Frustrating spins 1/2 and 1 on a ring of 7 with one edge capped

Sites 1, 5, 8 have spin s = 1; sites 2, 3, 4, 6, 7 have spin s = 1/2. H = Σ J Sᵢ·Sⱼ over 9 bonds:
J = 4 on 1–2, 1–7
J = 1 on 1–8, 2–3, 3–4, 5–6, 6–7
J = x on 2–8, 4–5
As x rises from 0, bound the first point x* at which the ground state's total spin changes.

Bounds are rounded outwards (lower ones down, upper ones up), and the intercepts and slopes of the states' lines are rounded up. Percentages come from the printed bounds.

Write H = A + xB. For x ≤ 0, Lieb–Mattis applies to the sublattices {1,3,6} and {2,4,5,7,8}, of spins 1 + 2×1/2 = 2 and 3×1/2 + 2×1 = 7/2, so S = 3/2. Let E be the lowest energy with S = 3/2, and F that of the other 5 sectors. Certified diagonalization (<0.1 s) gives, at x = 0:
S | multiplets | energy ≥ | slope ⟨B⟩ ≤
1/2 | 43 | −10.123 | 0.175
3/2 | 59 | −10.222 | 0.418
5/2 | 46 | −9.114 | 0.645
7/2 | 23 | −7.508 | 0.731
9/2 | 7 | −2.592 | 0.830
The one sector left out has energy ≥ 6.249.

Split B into solvable pieces:
  S₂·S₈ ≥ −(1/2)×(1 + 1) = −1
  S₄·S₅ ≥ −(1/2)×(1 + 1) = −1
So B ≥ −1 − 1 = −2. By Weyl, F ≥ −10.123 − 2x while E's state at x = 0 gives E ≤ −10.221 + 0.418x, so x* ≥ 0.098/2.418 ≥ 0.0405.

E and F are concave, so they lie above their chords and below their states' lines ⟨A⟩ + x⟨B⟩. The spin holds while one of E's lines is under F's chords, and has changed once one of F's lines is under E's chords. A coarse scan first finds the spin changed at x = 0.5, so start there.
x = 0.5: E ≥ −10.146 with line −10.065 − 0.159x, and F ≥ −10.175 (S = 1/2) with line −9.997 − 0.353x.
  −10.221 + 0.418x minus F's chord is −0.098 at 0 and 0.163 at 0.5, so x* ≥ 0.5×0.098/0.261 ≥ 0.18.
  −9.997 − 0.353x minus E's chord is 0.225 at 0 and −0.0275 at 0.5, so x* ≤ 0.5×0.225/0.2525 ≤ 0.45.
x = 0.3: E ≥ −10.14 with line −10.17 + 0.103x, and F ≥ −10.122 (S = 1/2) with line −10.072 − 0.165x.
  [0, 0.3] is safe: at worst, at 0.3, −10.139 < −10.122.
  −10.17 + 0.103x minus F's chord is −0.0171 at 0.3 and 0.0565 at 0.5, so x* ≥ 0.3 + 0.2×0.0171/0.0736 ≥ 0.346.
  −9.997 − 0.353x minus E's chord is 0.0371 at 0.3 and −0.0275 at 0.5, so x* ≤ 0.3 + 0.2×0.0371/0.0646 ≤ 0.415.
x = 0.4: E ≥ −10.137 with line −10.125 − 0.026x, and F ≥ −10.144 (S = 1/2) with line −10.036 − 0.266x.
  −10.125 − 0.026x minus F's chord is −0.0108 at 0.3 and 0.0086 at 0.4, so x* ≥ 0.3 + 0.1×0.0108/0.0194 ≥ 0.355.
  −10.036 − 0.266x minus E's chord is 0.0242 at 0.3 and −0.0054 at 0.4, so x* ≤ 0.3 + 0.1×0.0242/0.0296 ≤ 0.382.
x = 0.37: E ≥ −10.1359 with line −10.1405 + 0.0125x, and F ≥ −10.136 (S = 1/2) with line −10.048 − 0.2377x.
  −10.1405 + 0.0125x minus F's chord is −0.01475 at 0.3 and 0.000125 at 0.37, so x* ≥ 0.3 + 0.07×0.01475/0.014875 ≥ 0.3694.
  −10.048 − 0.2377x minus E's chord is 0.02069 at 0.3 and −0.000049 at 0.37, so x* ≤ 0.3 + 0.07×0.02069/0.020739 ≤ 0.3699.

So 0.3694 ≤ x* ≤ 0.3699. The width is 0.14% of the lower end, and Weyl's bound reached 11% of that end. To first order in x, S = 1/2 would cross at (−10.123 + 10.222)/(0.418 − 0.175) ≈ 0.407. Classical spins start to cant near 0.133. Further diagonalization finds a ground state with S = 1/2 at x = 0.371, 0.5, 1 and 1.5; S = 3/2 at x = 2, 3, 5 and 10.